Nucleation of superconductivity at a surface in a stepped magnetic field

The linearized Ginzburg–Landau operator H = −∂²/∂x² + (−i∂/∂y − A(x))² + V(x) acts in the continuum half-plane, with ∂ψ/∂x = 0 at x = 0. The field B = A′ is 0 for 0 < x < 2 and 1 for x > 2, and A(0) = 0. V is −0.5 for 0 < x < 2, and otherwise 0. Enclose E, the bottom of the spectrum.

Bounds are rounded outwards (lower ones down, upper ones up), and the least values of G and the parabolas' minima are rounded down. Gaps come from the printed numbers.

Here A = 0 and x − 2 in turn. For ψ = e^(iky)f(x), the potential for f is (A − k)² + V, with lowest level E(k).

From above, take f = 63 − 4x − 4x² on 0 < x < 3.5, and 0 elsewhere.
x | ∫f² | ∫f′² | ∫Af² | ∫A²f²
0 to 2 | 87886/15 | 992/3 | 0 | 0
2 to 3.5 | 8523/10 | 1032 | 2727/8 | 59697/280
The best k is ⟨A⟩ ≈ 0.0508, with energy 0.2030 + 0.0318 − 0.0026 − 0.4365 (the last from V), so E ≤ −0.204.

At k = 0, for any continuous F, expanding ∫(f′ + Ff)² ≥ 0 bounds E(k) by the least of G = F′ − F² + A² + V.
x | F | G | least
0 to 0.25 | 0.2x | −0.3 − 0.04x² | −0.303
0.25 to 0.5 | 0.2x | −0.3 − 0.04x² | −0.310
0.5 to 0.75 | −0.02 + 0.24x | −0.2604 + 0.0096x − 0.0576x² | −0.286
0.75 to 1 | −0.02 + 0.24x | −0.2604 + 0.0096x − 0.0576x² | −0.309
1 to 1.25 | −0.06 + 0.28x | −0.2236 + 0.0336x − 0.0784x² | −0.305
1.25 to 1.5 | −0.16 + 0.36x | −0.1656 + 0.1152x − 0.1296x² | −0.285
1.5 to 1.75 | −0.28 + 0.44x | −0.1384 + 0.2464x − 0.1936x² | −0.301
1.75 to 2 | −0.56 + 0.6x | −0.2136 + 0.672x − 0.36x² | −0.310
2 to 2.25 | 0.4 + 0.12x | 3.96 − 4.096x + 0.9856x² | −0.296
2.25 to 2.5 | 0.49 + 0.08x | 3.8399 − 4.0784x + 0.9936x² | −0.307
above 2.5 | −1.56 + 0.9x | 2.4664 − 1.192x + 0.19x² | 0.596
The boundary term has the right sign, as F(0) = 0 ≥ 0, so E(0) ≥ −0.310, against an uncertified estimate of −0.246.

Outside −2.5 ≤ k ≤ 2.5, |A − k| ≥ 2.5 for 0 ≤ x ≤ 2. Any zero of A − k then has 2.5 magnetic lengths of uniform field on each side. Cut out with Neumann ends, that oscillator starts above 0.98|B|, and the potential is higher everywhere else, so E(k) ≥ 0.98. In between, E(k) − k² is a minimum of functions linear in k, so it's concave and lies above its chords. Fine step potentials bound E(k) at each node:
k | E(k) ≥ | parabola below E back to the last node (rounded) | its minimum
−2.5 | 6.086 | – | –
0 | −0.246 | k² − 0.0328k − 0.2460 | −0.246 at 0
0.2 | −0.222 | k² − 0.0800k − 0.2460 | −0.248 at 0.04
1 | 0.549 | k² − 0.2363k − 0.2148 | −0.222 at 0.2
2.5 | 0.999 | k² − 3.2000k + 2.7490 | 0.189 at 1.60
The weakest stretch, 0 to 0.2, gives E ≥ −0.248.

Finite elements at k = 0.037 give E ≤ −0.246940. Adding nodes where the bound is weakest, with each E(k) bounded to five places:
nodes | weakest k | lower | gap/max abs(B) | seconds
2 | 0.51 | −3.0 | 2.8 | 0.5
4 | 0.10 | −0.2562 | 0.0093 | 0.9
6 | 0.04 | −0.246955 | 1.5e-5 | 1
With 6 nodes, the parabolas stay above the unrounded upper bound outside [0, 0.2], so any minimizing k lies there.

At k = 0.037, ⟨x⟩ ≈ 0.97, ⟨(A − k)²⟩ ≈ 0.0252 and E″ ≈ 1.9, and the regions hold 0.9105 and 0.0895 of the state (uncertified). The band dips at least 1.246 below the bulk Landau level 1.